Which solvable potential comes closest to a sum of two powers?

In the continuum in three dimensions, H = −∇² + V(r) (ħ = 1, mass ½), with V(r) = r² + 4r^(3/2). With n radial nodes, bound the levels (n = 0, ℓ = 0), (n = 0, ℓ = 1), (n = 0, ℓ = 2) and (n = 1, ℓ = 1) by pointwise comparison with solvable potentials. Errors, in brackets, are relative to the kinetic energy.

Bounds are rounded outwards (lower ones down, upper ones up). Errors and the gap come from the printed numbers.

Let U be V plus the centrifugal term. If U − W ≥ c everywhere, min–max puts each level above c plus W's level, and U − W ≤ c puts it below. Each c is proved in interval arithmetic, for rounded parameters. Only some of the forms tried are listed. On each side the last is the best, leaving aside any that barely improves on a simpler one. Errors are measured from the middle of the node count's interval.

For n = 0, ℓ = 0, U = r² + 4r^(3/2), and a validated node count gives 6.7874 < E < 6.7875, with a kinetic energy near 3.02.
- The Coulomb form, W = s(s − 1)/r² − b/r, has the level −b²/(2n + 2s)². With s = 1 and b = 2.95: W = −2.95/r and U − W ≥ 7.043, tightest at r ≈ 0.68. Adding −(2.95/2)² ≈ −2.176 gives E ≥ 4.86 (64%).
- The Pöschl–Teller form, W = α²s(s − 1)/sinh²(αr) − α²b(b + 1) sech²(αr), has the level −α²(b − s − 2n)² if b > s + 2n. With α = 0.41, s = 0.98 and b = 12.8: W = −0.00329476/sinh²(0.41r) − 29.693184 sech²(0.41r) and U − W ≥ 30.1993, tightest at r ≈ 0.36. Adding −(0.41·11.82)² ≈ −23.4857 gives E ≥ 6.713 (2.5%).
- From below, the search found no gain from moving s away from 1 in the Coulomb form.
- The oscillator form, W = s(s − 1)/r² + b²r², has the level b(4n + 2s + 1). With s = 1 and b = 2.06: W = 4.2436r² and U − W ≤ 0.792, tightest at r ≈ 0.86. Adding 2.06·3 ≈ 6.180 gives E ≤ 6.98 (6.4%).
- From above, the search found no gain from moving s away from 1 in the oscillator form.
The gap is 8.8%. This is how far the two best curves lie from U:
r | 0.21 | 0.44 | 0.76 | 1.2 | 1.6
probability inside r | 2% | 15% | 50% | 88% | 98%
Pöschl–Teller, below | 0.147 | 0.009 | 0.048 | 0.036 | 0.315
oscillator, above | 0.550 | 0.253 | 0.015 | 0.205 | 1.000

For n = 0, ℓ = 1, U = r² + 4r^(3/2) + 2/r², and a validated node count gives 10.8015 < E < 10.8016, with a kinetic energy near 4.81.
- Coulomb, with s = 2 and b = 7.94: W = 2/r² − 7.94/r and U − W ≥ 12.939, tightest at r ≈ 1.0. Adding −(7.94/4)² ≈ −3.940 gives E ≥ 8.99 (38%).
- Pöschl–Teller, with α = 0.28, s = 1.96 and b = 25.9: W = 0.14751744/sinh²(0.28r) − 54.622064 sech²(0.28r) and U − W ≥ 55.699, tightest at r ≈ 0.68. Adding −(0.28·23.94)² ≈ −44.9329 gives E ≥ 10.766 (0.74%).
- Oscillator, with s = 2 and b = 1.95: W = 2/r² + 3.8025r² and U − W ≤ 1.227, tightest at r ≈ 1.1. Adding 1.95·5 ≈ 9.750 gives E ≤ 10.98 (3.7%).

For n = 0, ℓ = 2, U = r² + 4r^(3/2) + 6/r², and a validated node count gives 14.6493 < E < 14.6494, with a kinetic energy near 6.55.
- Pseudoharmonic, with s = 1.77 and b = 1: W = 1.3629/r² + r² and U − W ≥ 8.436, tightest at r ≈ 1.1. Adding 1·4.54 ≈ 4.540 gives E ≥ 12.97 (26%).
- Pöschl–Teller, with α = 0.22, s = 2.94 and b = 40.4: W = 0.27605424/sinh²(0.22r) − 80.951904 sech²(0.22r) and U − W ≥ 82.5417, tightest at r ≈ 0.92. Adding −(0.22·37.46)² ≈ −67.9174 gives E ≥ 14.624 (0.39%).
- Oscillator, with s = 3 and b = 1.89: W = 6/r² + 3.5721r² and U − W ≤ 1.587, tightest at r ≈ 1.4. Adding 1.89·7 ≈ 13.230 gives E ≤ 14.82 (2.6%).
- The trigonometric Rosen–Morse form, W = s(s − 1)α²/sin²(αr) − bα cot(αr), has the level −b²/(2n + 2s)² + α²(n + s)² inside a wall at π/α. With α = 0.87, s = 3.86 and b = 13.3: W = 8.35587324/sin²(0.87r) − 11.571 cot(0.87r) and U − W ≤ 6.471, tightest at r ≈ 0.93 and 1.7. Adding 3.3582² − (13.3/7.72)² ≈ 8.3095 gives E ≤ 14.79 (2.1%).

For n = 1, ℓ = 1, U = r² + 4r^(3/2) + 2/r², and a validated node count gives 18.1304 < E < 18.1305, with a kinetic energy near 8.13.
- Pseudoharmonic, with s = 1.24 and b = 1: W = 0.2976/r² + r² and U − W ≥ 5.49, tightest at r ≈ 0.85. Adding 1·7.48 ≈ 7.480 gives E ≥ 12.97 (63%).
- Pöschl–Teller, with α = 0.24, s = 1.97 and b = 34.9: W = 0.11006784/sinh²(0.24r) − 72.167616 sech²(0.24r) and U − W ≥ 73.1653, tightest at r ≈ 1.9. Adding −(0.24·30.93)² ≈ −55.1039 gives E ≥ 18.061 (0.85%).
- Trigonometric Rosen–Morse, with α = 0.93, s = 2.77 and b = 10.5: W = 4.24051821/sin²(0.93r) − 9.765 cot(0.93r) and U − W ≤ 8.303, tightest at r ≈ 0.60 and 2.0. Adding 3.5061² − (10.5/7.54)² ≈ 10.353 gives E ≤ 18.66 (6.5%).
- Oscillator, with s = 2 and b = 1.84: W = 2/r² + 3.3856r² and U − W ≤ 1.989, tightest at r ≈ 1.6. Adding 1.84·9 ≈ 16.560 gives E ≤ 18.55 (5.2%).

By these comparisons, the step from (n = 0, ℓ = 2) up to (n = 1, ℓ = 1) is between 3.27 and 3.93, which proves their order.